Two electrons in a harmonic trap with a barrier, in one dimension

Two electrons (ħ = m = 1) move in the continuum on the whole line, in the potential v(x) = 0.125x² + exp(−x²). They have the softened Coulomb repulsion w(r) = 1/√(r² + 0.0625). E is the lowest singlet, and E′ the lowest triplet.

Bounds, including those on v, orbital energies and Onsager's cost, are rounded outwards (lower ones down, upper ones up). Gaps come from the printed numbers.

Cutting the line at ±7 with Neumann conditions can only lower E, and v ≥ 6.125 outside. With one or two electrons out there, their repulsion dropped and the rest bounded as below, the energy is at least 0.717 + 6.125 = 6.842 or 2 × 6.125 = 12.250. So a lower bound for |x| < 7 holds on the whole line, up to 6.842.

Inside the cuts, orbitals 1 to 3 have energies of at least 0.717, 0.910, 1.494. Dropping w gives E ≥ 2 × 0.717 = 1.434.

Onsager: w is positive definite, so the two electrons with countercharges 0.4 and 0.4 at −1.75 and 1.75 have energy ≥ 0, self-terms included. In place of their repulsion, v gains 0.4w(|x + 1.75|) + 0.4w(|x − 1.75|), at a cost of ½(2 + 0.4² + 0.4²)w(0) + 0.16w(3.5) ≤ 4.686. The new levels inside the cuts give E ≥ 2 × 1.477 − 4.686 = −1.732, worse than dropping w.

A preliminary trial state gives E ≤ 1.98. Bazley's inequality w ≥ P[P(w + c)⁻¹P]⁻¹P − c holds for any projection P and shift c > 0. If P keeps the orbital products with energy under the cutoff 1.98 + c, all others stay at or above 1.98, and a finite matrix gives the bound. For the orbitals (1,1) alone, ⟨w⟩ ≈ 1.071 would become 1/0.6962 − 0.7 ≈ 0.736 at c = 0.7. The cutoff 2.68 keeps six singlets and gives 1.973. The best trial state's main configurations in the first eight orbitals have these uncertified weights.
orbitals | energy | in that matrix's lowest state | in the best trial state
(1,1) | 2 × 0.717 = 1.434 | 0.6131 | 0.5982
(2,2) | 2 × 0.910 = 1.820 | 0.3275 | 0.3379
(1,3) | 0.717 + 1.494 = 2.211 | 0.0594 | 0.0627
(3,3) | 2 × 1.494 = 2.988 | left out | 0.0008
all others | – | under 0.0005 | 0.0004

Rayleigh–Ritz with walls at ±7 gives upper bounds, and gaps are relative to w's effect, 0.542.
c | cutoff | Neumann states | lower | upper | gap | time
0.7 | 2.68 | 6 | 1.9737 | 1.9790 | 0.98% | 40 ms
2 | 3.98 | 15 | 1.9750 | 1.9765 | 0.28% | 40 ms
5 | 6.98 | 49 | 1.97557 | 1.97600 | 0.079% | 50 ms
10 | 11.98 | 132 | 1.97571 | 1.97586 | 0.028% | 70 ms
30 | 31.98 | 457 | 1.975764 | 1.975778 | 0.0026% | 0.28 s
At the fixed cutoff 11.98, c = 0.5 gives 1.975173, c = 5 gives 1.975621, c = 10 gives 1.975715 and c = 11 gives only the omitted states' 11.98 − 11 = 0.98. Altogether 1.975764 ≤ E ≤ 1.975778.

The same method encloses the other state.
state | bound without w (inside the cuts) | main orbitals and weight | lower | upper | minus E
lowest triplet | 1.627 | (1,2), 97% | 1.9878524 | 1.9878578 | [0.0120744, 0.0120938]

Other repulsions give:
w | E | E′ − E
0.1/√(r² + 0.0625) | [1.53197, 1.53199] | [0.13528, 0.13531]
0.25/√(r² + 0.0625) | [1.64278, 1.64281] | [0.08123, 0.08127]
0.5/√(r² + 0.0625) | [1.77647, 1.77650] | [0.03883, 0.03888]
1.5/√(r² + 0.0625) | [2.14535, 2.14537] | [0.00463, 0.00466]